Consistent marginals for the spin-1 XYZ chain with single-ion anisotropy

Each site n ∈ ℤ has a spin Sₙ of length 1 (ħ = 1), and

H = Σₙ [−SˣₙSˣₙ₊₁ − 0.5 SʸₙSʸₙ₊₁ + 0.5 SᶻₙSᶻₙ₊₁ + (Sᶻₙ)²].

Bound the ground-state energy per site, e, by requiring a cluster's density matrix to look translation invariant.

Gaps and percentages come from the printed, rounded numbers, unless stated otherwise.

On S₁S₂S₃, sharing each term equally among its copies gives

K = −(1/2) (Sˣ₁Sˣ₂ + Sˣ₂Sˣ₃) − (1/4) (Sʸ₁Sʸ₂ + Sʸ₂Sʸ₃) + (1/4) (Sᶻ₁Sᶻ₂ + Sᶻ₂Sᶻ₃) + (1/3) [(Sᶻ₁)² + (Sᶻ₂)² + (Sᶻ₃)²],

whose translates add up to H. The sectors of K begin at −0.615 for even parity of the number of steps down from all spins up and −0.71551 for odd. So e ≥ −0.7156 (bounds are verified and rounded outwards). Averaged over translations, the true state has the same reduced density matrix (marginal) on S₁S₂ and S₂S₃, and minimizing ⟨K⟩ under that condition raises the bound to −0.6803. To see what matters, each row below requires one more operator to have the same mean on all its copies in the cluster. Each was picked for its gain and simplicity, from up to 13 tried at that step.

operator | copies' means in the previous optimal density matrix | e ≥ | part of the full gain so far
(Sᶻₙ)² | 0.29, 0.41, 0.29 | −0.6875 | 80%
(Sˣₙ)² | 0.956, 0.931, 0.956 | −0.6803 | 100%

The multipliers of these conditions add terms that cancel between translates. Rounded, they give the certificate

K′ = −0.5 Sˣ₁Sˣ₂ − 0.5 Sˣ₂Sˣ₃ − 0.25 Sʸ₁Sʸ₂ − 0.25 Sʸ₂Sʸ₃ + 0.25 Sᶻ₁Sᶻ₂ + 0.25 Sᶻ₂Sᶻ₃ + 0.2 (Sᶻ₁)² + 0.6 (Sᶻ₂)² + 0.2 (Sᶻ₃)² + 0.2 (Sˣ₁)² − 0.4 (Sˣ₂)² + 0.2 (Sˣ₃)².

The sectors of K′ begin at −0.619 for even parity and −0.6827 for odd. So e ≥ −0.6827. The last row's −0.6803 uses the multipliers before rounding, in a separate certificate.

On S₁…S₄, equal shares give −0.6809, and equal marginals on S₁S₂S₃ and S₂S₃S₄ give −0.6487.

operator | copies' means in the previous optimal density matrix | e ≥ | part of the full gain so far | lost if only this row is dropped (from unrounded values)
(Sᶻₙ)² | 0.30, 0.39, 0.39, 0.30 | −0.6679 | 40% | 39%
SˣₙSˣₙ₊₁ | 0.85, 0.77, 0.85 | −0.6530 | 87% | 10%
(Sˣₙ)²(Sˣₙ₊₁)² | 0.941, 0.921, 0.941 | −0.6498 | 97% | 8%
SʸₙSʸₙ₊₁ | 0.256, 0.213, 0.256 | −0.6487 | 100% | 3%

Rounded, the multipliers of these conditions give

K″ = −0.2 Sˣ₁Sˣ₂ − 0.6 Sˣ₂Sˣ₃ − 0.2 Sˣ₃Sˣ₄ − 0.15 Sʸ₁Sʸ₂ − 0.2 Sʸ₂Sʸ₃ − 0.15 Sʸ₃Sʸ₄ + 0.15 Sᶻ₁Sᶻ₂ + 0.2 Sᶻ₂Sᶻ₃ + 0.15 Sᶻ₃Sᶻ₄ + 0.1 (Sᶻ₁)² + 0.4 (Sᶻ₂)² + 0.4 (Sᶻ₃)² + 0.1 (Sᶻ₄)² + 0.15 (Sˣ₁)²(Sˣ₂)² − 0.3 (Sˣ₂)²(Sˣ₃)² + 0.15 (Sˣ₃)²(Sˣ₄)².

The sectors of K″ begin at −0.6506 for even parity and −0.625 for odd. So e ≥ −0.6506. The last row's −0.6487 uses the multipliers before rounding, in a separate certificate.

Matrix-product states of bond dimension χ give e ≤ −0.624 (χ = 2) and −0.6291 (χ = 4 to 32). The best product state found has −0.5625, so the correlation energy is about 0.0666. The table's three lower bounds impose no condition, equal means for the terms of H, and equal marginals. The gap from the third to −0.6291 is given relative to the correlation energy.

cluster | states | no condition | terms of H | marginals | gap | time
S₁S₂ | 9 | −0.873 | −0.873 | −0.873 | 366% | 0.03 s
S₁S₂S₃ | 27 | −0.7156 | −0.6875 | −0.6803 | 77% | 0.05 s
S₁…S₄ | 81 | −0.6809 | −0.651 | −0.6487 | 29% | 0.1 s
S₁…S₅ | 243 | −0.665 | −0.6388 | −0.6371 | 12% | 2 s

Hence −0.6371 ≤ e ≤ −0.6291. The lower bound comes from the marginals on S₁…S₅, by a separate certificate that is not printed. On S₁…S₅, operators outside H close 18% of the gap left at −0.6388.

uncertified mean | optimum on 3 spins | on 5 | trial state
SˣₙSˣₙ₊₁ | 0.813 | 0.854 | 0.878
SʸₙSʸₙ₊₁ | 0.304 | 0.202 | 0.171
SᶻₙSᶻₙ₊₁ | −0.134 | −0.108 | −0.098
(Sᶻₙ)² | 0.351 | 0.372 | 0.384
(Sˣₙ)² | 0.938 | 0.959 | 0.966

The optimum has entropy under 0.01 bits on S₁S₂S₃ but 1.17 on S₁S₂, a drop that no translation-invariant state can have. On S₁…S₅ the drop is 1.1 bits.

With coefficient g on O = (Sᶻₙ)², equal marginals within S₁…S₄ and freshly optimized trial states with χ ≤ 16 give:

g | e ≥ | e ≤ | product state | gap | ⟨O⟩ at the optimum | in the trial state
0.25 | −0.974 | −0.958 | −0.879 | 20% | 0.500 | 0.493
0.5 | −0.855 | −0.839 | −0.766 | 22% | 0.455 | 0.457
1 | −0.6487 | −0.6291 | −0.5625 | 29% | 0.366 | 0.384
1.5 | −0.489 | −0.457 | −0.391 | 48% | 0.274 | 0.302
2 | −0.374 | −0.334 | −0.250 | 48% | 0.191 | 0.177